Lowest level of a polyomino of 15 squares with free and attractive walls

· · · · A · ·
· · B C D · ·
E F G H I J K
L M N · · · ·
· · O · · · ·

In the union of these 15 unit squares, a particle has the energy ∫|∇ψ|² + ∮αψ², so that ∂ψ/∂n + αψ = 0 on the boundary. Here α = −1.5 along the bottom of HIJK; and α = 0 (free, or Neumann) on every other wall. Bound the lowest eigenvalue λ, in the continuum. Which shared edges matter most to the lower bound?

Bounds are rounded outwards (lower ones down, upper ones up). Gaps and losses come from the printed bounds.

A constant ψ gives λ ≤ (−1.5×4)/15 = −2/5. Along a straight run of squares, the energy per unit probability is at least the lowest level of an interval with the same length and end coefficients.

direction | runs | length | α at the ends | level ≥
along x | A, O | 1 | 0, 0 | 0
along x | BCD, LMN | 3 | 0, 0 | 0
along x | EFGHIJK | 7 | 0, 0 | 0
along y | ADI | 3 | −1.5, 0 | −2.2512
along y | BGNO | 4 | 0, 0 | 0
along y | CH | 2 | −1.5, 0 | −2.2718
along y | EL, FM | 2 | 0, 0 | 0
along y | J, K | 1 | −1.5, 0 | −2.6303

No square's two runs are cheaper than J's, so slicing gives λ ≥ −2.6303.

From above, try a piecewise bilinear ψ with these corner values:

 ·  ·  ·  ·  0  0  ·  ·
 ·  ·  0  0  1  0  ·  ·
 0  0  0  1  2  4  7  7
 0  0  0  1  8 14 18 20
 0  0  0  0  ·  ·  ·  ·
 ·  ·  0  0  ·  ·  ·  ·

Summed over A to O, ∫|∇ψ|² = (4 + 4 + 12 + 48 + 0 + 0 + 6 + 186 + 496 + 736 + 874 + 0 + 0 + 4 + 0)/6 = 395 and ∫ψ² = (4 + 4 + 42 + 132 + 0 + 0 + 12 + 408 + 2008 + 4528 + 6520 + 0 + 0 + 4 + 0)/36 = 759/2. The integral of ψ² is 767 where α = −1.5. So λ ≤ −1511/759 ≤ −1.990.

Hersch's method gives each shared edge its own number p, and adds p∫ψ² over that edge to the energy on one side and −p∫ψ² on the other, which changes nothing in total. Each square then separates into intervals with these Robin coefficients at their ends (α at walls), and λ is at least the lowest square's level. The table gives each interval's two coefficients and its ground state, with rounded constants and coordinates measured within the square, and adds up the exact levels, each rounded down.

square | x ends: ground state | y ends: ground state | level ≥
A | (0, 0): 1 | (−1.426, 0): cosh(1.56(1−y)) | −2.4282
B | (0, −0.747): cosh(0.988x) | (−1.008, 0): cosh(1.21(1−y)) | −0.9755 − 1.4553 = −2.4308
C | (0.747, −0.613): sinh(0.557x + 0.96) | (−1.306, 0): cosh(1.46(1−y)) | −0.3104 − 2.1204 = −2.4308
D | (0.613, 0): cos(0.711(1−x)) | (−1.703, 1.426): cosh(1.71(1−y) + 1.2) | 0.5059 − 2.9350 = −2.4291
E | (0, −1.451): cosh(1.58x) | (0.067, 0): cos(0.256(1−y)) | −2.4954 + 0.0655 = −2.4299
F | (1.451, −1.611): cosh(1.62x + 1.5) | (0.2, 0): cos(0.433(1−y)) | −2.6177 + 0.1873 = −2.4304
G | (1.611, −2.145): cosh(2.15x + 0.97) | (1.832, 1.008): cos(1.49y − 0.89) | −4.6370 + 2.2069 = −2.4301
H | (2.145, −0.751): sinh(0.385x + 0.18) | (−1.5, 1.306): cosh(1.51(1−y) + 1.3) | −0.1486 − 2.2821 = −2.4307
I | (0.751, −0.557): sinh(0.459x + 0.71) | (−1.5, 1.703): sinh(1.49(1−y) + 1.4) | −0.2109 − 2.2197 = −2.4306
J | (0.557, −0.214): cos(0.448x − 0.89) | (−1.5, 0): cosh(1.62(1−y)) | 0.2005 − 2.6303 = −2.4298
K | (0.214, 0): cos(0.447(1−x)) | (−1.5, 0): cosh(1.62(1−y)) | 0.1995 − 2.6303 = −2.4308
L | (0, −1.401): cosh(1.54x) | (0, −0.067): cosh(0.262y) | −2.3620 − 0.0686 = −2.4306
M | (1.401, −1.484): cosh(1.49x + 1.7) | (0, −0.2): cosh(0.463y) | −2.2159 − 0.2141 = −2.4300
N | (1.484, 0): cos(0.985(1−x)) | (1.426, −1.832): cosh(1.84y + 1.0) | 0.9699 − 3.3995 = −2.4296
O | (0, 0): 1 | (0, −1.426): cosh(1.56y) | −2.4282

Hence λ ≥ −2.4308, set by B, C and K. Subdividing tightens this. Each row below uses the optimal p on its grid for the lower bound, and Rayleigh–Ritz with piecewise biquadratic functions for the upper one. Graded parts grow as 1:3:5:… from both ends.

parts per side | numbers p | functions | lower | upper | gap/(−upper) | time
1 | 18 | 85 | −2.4304 | −2.4074 | 0.96% | 9 ms
2 equal | 96 | 289 | −2.4254 | −2.4189 | 0.27% | 20 ms
4 graded | 432 | 1057 | −2.4223 | −2.4205 | 0.074% | 50 ms
8 graded | 1824 | 4033 | −2.42129 | −2.42087 | 0.017% | 0.2 s
16 graded | 7488 | 15745 | −2.42102 | −2.42090 | 0.0050% | 0.6 s

The undivided squares give −2.431 with optimal p. Here one edge at a time is held at p = 0, a plain Neumann cut, and the others are re-optimized.

edge | size of its best p | λ ≥ | loss
I–J | 0.56 | −2.631 | 0.200
J–K | 0.21 | −2.631 | 0.200
H–I | 0.75 | −2.511 | 0.080
D–I | 1.70 | −2.487 | 0.056
G–H | 2.15 | −2.479 | 0.048
C–H | 1.31 | −2.439 | 0.008
G–N | 1.83 | −2.433 | 0.002
A–D | 1.43 | −2.433 | 0.002
C–D | 0.61 | −2.432 | 0.001
B–G | 1.01 | −2.432 | 0.001
B–C | 0.75 | −2.431 | <0.001
F–G | 1.61 | −2.431 | <0.001
M–N | 1.48 | −2.431 | <0.001
N–O | 1.43 | −2.431 | <0.001

No other edge costs more than the last row. The largest p, 2.15 at G–H, isn't the most needed: its two squares hold 2.5% of the best trial state, and those of I–J hold 45%.